Magnetization steps of spins 1 on a tube of 5 stacked squares

All 20 sites have spin s = 1. H = Σ J Sᵢ·Sⱼ over 36 bonds:
J = 1 on 1–2, 1–4, 1–5, 2–3, 2–6, 3–4, 3–7, 4–8, 5–6, 5–8, 5–9, 6–7, 6–10, 7–8, 7–11, 8–12, 9–10, 9–12, 9–13, 10–11, 10–14, 11–12, 11–15, 12–16, 13–14, 13–16, 13–17, 14–15, 14–18, 15–16, 15–19, 16–20, 17–18, 17–20, 18–19, 19–20
Bound the lowest energy E(S) of each total spin. With M the total Sᶻ, which M are provably the ground state's in H − hM?

Bounds on E(S) are rounded outwards (lower ones down, upper ones up), and the largest ε is rounded up. Gaps, steps and percentages come from the printed numbers.

The polarized state has E(20) = 36×1 = 36. A magnon Σ uᵢS⁻ᵢ lowers this by ε if εuᵢ = Σⱼ J sⱼ(uᵢ − uⱼ). Here Σⱼ J sⱼ is 3 on {1,2,3,4,17,18,19,20} and 4 on {5…16}, which leads to ε(ε − 2)²(ε − 4)(ε² − 3ε + 1)(ε² − 5ε + 5)(ε² − 7ε + 11)²(ε² − 9ε + 19)²(ε² − 11ε + 29)(ε² − 13ε + 41) = 0. The largest ε is the top root of ε² − 13ε + 41, just under 7.6181. With each spin split into 2s spins 1/2, magnons are bosons whose hard cores and SᶻSᶻ repulsion (J > 0) only raise the energy, so E(20 − k) ≥ 36 − 7.6181k, and ε is the saturation field.

For S = 18, split H − 8M into solvable pieces and their symmetry images, whose minima add up to a lower bound. S(A) sums the spins on the sites A, and a ⊗ b → c gives the sizes of two spins and of their sum. M′ is a piece's own M:
  0.5 S(1,3)·S(2,4) − 4M′ is least at 2 ⊗ 2 → 4: 0.5×4 − 4×4 = −14; likewise S(17,19)·S(18,20)
  0.5 S(1,6)·S(2,5) − 2M′ is least at 2 ⊗ 2 → 3: 0.5×0 − 2×3 = −6 [8 images]
  0.5 S(5,10)·S(6,9) − 2M′ is least at 2 ⊗ 2 → 3: 0.5×0 − 2×3 = −6 [8 images]
Bonds in several pieces get their full J: 2×0.5 = 1 on 1–2, 1–5, 5–6, 5–9, 9–10 (and bonds equivalent by symmetry). The pieces' fields total 4 + 2×2 = 8 on 1, 2, 3, 4, 17, 18, 19, 20; 4×2 = 8 on 5…16. The sum is −2×14 − 8×6 − 8×6 = −124, so at M = S, E(S) ≥ −124 + 8S.

A moment bound minimizes ⟨H⟩ requiring only ⟨O†O⟩ ≥ 0 for spin polynomials O of a given degree, and that S² acts as S(S+1) in the moments used. From degree 2 it also uses two facts about a sector's lowest state: ⟨[H, Sᵢ·Sⱼ×Sₖ]⟩ = 0, and ⟨[O, [H, O]]⟩ ≥ 0 for O = Σ c Sᵢ·Sⱼ. At S = 18 the sizes are 24 (<0.1 s) and 1412 (9 s) moments. Certified bounds on E(S), with the pieces retuned for each S:
S | multiplets | magnons ≥ | pieces ≥ | degree 1 ≥ | degree 2 ≥ | trial ≤
19 | 19 | 28.381 | 28.000 | −4.925 | 28.144 | 28.382
18 | 190 | 20.763 | 20.000 | −11.693 | 20.797 | 21.197
17 | 1310 | 13.145 | 12.000 | −18.088 | 13.908 | 14.430
16 | 6935 | 5.527 | 5.571 | −24.115 | 7.453 | 8.070
15 | 29,849 | −2.091 | −0.858 | −29.777 | 1.410 | 2.096
14 | 108,186 | −9.709 | −7.000 | −35.078 | −4.236 | −3.507
13 | 338,010 | −17.327 | −13.000 | −40.018 | −9.497 | −8.746
12 | 925,395 | −24.945 | −18.500 | −44.600 | −14.378 | −13.625
11 | 2,246,465 | −32.563 | −23.500 | −48.825 | −18.885 | −18.144
10 | 4,877,300 | −40.181 | −28.000 | −52.695 | −23.021 | −22.303
9 | 9,528,500 | −47.800 | −32.000 | −56.210 | −26.788 | −26.102
8 | 1.7×10⁷ | −55.418 | −35.762 | −59.372 | −30.185 | −29.539
7 | 2.7×10⁷ | −63.036 | −39.286 | −62.180 | −33.213 | −32.613
6 | 3.9×10⁷ | −70.654 | −42.556 | −64.637 | −35.872 | −35.321
5 | 5.1×10⁷ | −78.272 | −45.000 | −66.742 | −38.159 | −37.662
4 | 5.9×10⁷ | −85.890 | −46.000 | −68.495 | −40.074 | −39.631
3 | 6.1×10⁷ | −93.508 | −46.000 | −69.898 | −41.611 | −41.224
2 | 5.4×10⁷ | −101.126 | −46.000 | −70.949 | −42.766 | −42.436
1 | 3.7×10⁷ | −108.744 | −46.000 | −71.650 | −43.529 | −43.255
0 | 1.3×10⁷ | −116.362 | −46.000 | −72.001 | −43.900 | −43.671

Relative to the spectrum's width, about 36 + 43.671 = 79.671, the worst gaps to the trial energies are 91% for magnons (at S = 0), 9.2% for pieces (at S = 5), 42% for degree 1 (at S = 19) and 0.95% for degree 2 (at S = 12).

M = S is lowest wherever its trial energy − hS is below the lower bound − hS′ of every other spin S′. That proves these steps below saturation:
  M = 0 between h = 0 and −43.529 + 43.671 = 0.142
  M = 19 between h = 28.382 − 20.797 = 7.585 and 36 − 28.382 = 7.618
The widest of these, at M = 0, spans 1.9% of the saturation field. The table leaves M = 1, 2, 3, 4, 5, 6, 7, 8, 9, 10, 11, 12, 13, 14, 15, 16, 17 and 18 undecided. The graph is bipartite, so Lieb–Mattis gives S = 0 at h = 0 without any numerics.